Spectral gap of a quantum graph with nine vertices and 17 wires

The wires are AB, AF, BC, BD, BE, BI, CE, CH, DF, DG, DI, EG of length 1; AC, EF, GH, GI, HI of length 2. The Hamiltonian is −d²/dx², with ψ continuous and outgoing slopes that add up to zero at each vertex, so λ₁ = 0. Bound the gap λ₂. Does an extra wire raise it or lower it?

Bounds are rounded outwards (lower ones down, upper ones up). Percentages and ratios come from the printed bounds.

No single cut disconnects the graph, so rearrangement compares it with a ring of the same length 22: λ₂ ≥ π²/121 ≥ 0.0815.

From above, take ψ linear on each wire, with A = 9, B = 2, C = 1, D = 0, E = 2, F = 8, G = −5, H = −9, I = −5.

wire | ℓ | ∫ψ′² | ∫ψ | ∫ψ²
AB | 1 | 49 | 11/2 | 103/3
AC | 2 | 32 | 10 | 182/3
AF | 1 | 1 | 17/2 | 217/3
BC | 1 | 1 | 3/2 | 7/3
BD | 1 | 4 | 1 | 4/3
BE | 1 | 0 | 2 | 4
BI | 1 | 49 | −3/2 | 19/3
CE | 1 | 1 | 3/2 | 7/3
CH | 1 | 100 | −4 | 73/3
DF | 1 | 64 | 4 | 64/3
DG | 1 | 25 | −5/2 | 25/3
DI | 1 | 25 | −5/2 | 25/3
EF | 2 | 18 | 10 | 56
EG | 1 | 49 | −3/2 | 19/3
GH | 2 | 8 | −14 | 302/3
GI | 2 | 0 | −10 | 50
HI | 2 | 8 | −14 | 302/3
all | 22 | 434 | −6 | 1679/3

With its mean removed, λ₂ ≤ 434/(1679/3 − (−6)²/22) = 14322/18415 ≤ 0.7778.

On all such functions, ∫ψ′² − 0.75∫ψ² has the diagonal (1.5, 3.75, 2.25, 3, 2.25, 1.5, 1.5, 0.75, 1.5) and the off-diagonals −1.125 for ℓ = 1 and −0.75 for ℓ = 2. Of its pivots 1.50, 2.91, 0.895, 2.09, −3.16, 4.77, 1.34, 0.375, 0.513, one is negative, so these functions' gap exceeds 0.75. The rest of a general ψ vanishes at the vertices, adds its energy without a cross term, and costs at least π²/4. By Cauchy–Schwarz, 1/λ₂ ≤ 1/0.75 + 4/π², so λ₂ ≥ 0.5751. Dividing the wires into equal elements, the same two arguments give:

length | nodes | lower | upper | width/upper | time
1 | 14 | 0.640 | 0.685 | 6.6% | 1 ms
1/2 | 36 | 0.646 | 0.658 | 1.8% | 2 ms
1/4 | 80 | 0.6483 | 0.6511 | 0.43% | 6 ms
1/8 | 168 | 0.64871 | 0.64938 | 0.10% | 20 ms

On a wire of length ℓ, a solution of energy k² is fixed by its end values, which allows an exact count. The number of levels below k² is Σ⌊kℓ/π⌋ plus the number of negative Gaussian pivots of the vertex matrix with diagonal Σ cot kℓ and off-diagonals −1/sin kℓ.

Here every kℓ is below π, so only the pivots count.

k | pivots, A to I | count
0.80549 | 1.88, 3.78, 1.12, 2.79, −3.34, 6.77, 1.65, 0.415, 0.00062 | 1
0.8055 | 1.88, 3.78, 1.12, 2.79, −3.34, 6.77, 1.65, 0.415, −7.0×10⁻⁵ | 2

The count alone gives 0.648814 ≤ λ₂ ≤ 0.648831, and its lower bound is 8.0 times the first one.

An extra wire adds both a connection and some length. The same count is repeated for four of the 36 pairs of vertices, starting where the trial ψ differs most.

added | ℓ | trial ψ at its vertices | new λ₂ ≥ | new λ₂ ≤ | change of midpoint
AH | 1 | 9, −9 | 0.79688 | 0.79689 | +23%
AH | 3 | 9, −9 | 0.62611 | 0.62612 | −3.5%
AH | 8 | 9, −9 | 0.16791 | 0.16792 | −74%
DH | 1 | 0, −9 | 0.67089 | 0.67090 | +3.4%
DH | 3 | 0, −9 | 0.58550 | 0.58551 | −9.8%
DH | 8 | 0, −9 | 0.17251 | 0.17252 | −73%
BF | 1 | 2, 8 | 0.64664 | 0.64665 | −0.34%
BF | 3 | 2, 8 | 0.54204 | 0.54205 | −16%
BF | 8 | 2, 8 | 0.17052 | 0.17053 | −74%
AF | 1 | 9, 8 | 0.58793 | 0.58794 | −9.4%
AF | 3 | 9, 8 | 0.43818 | 0.43819 | −32%
AF | 8 | 9, 8 | 0.15133 | 0.15134 | −77%

Among these, the largest rise is 23%, for AH of length 1, and the largest fall is 77%, for AF of length 8.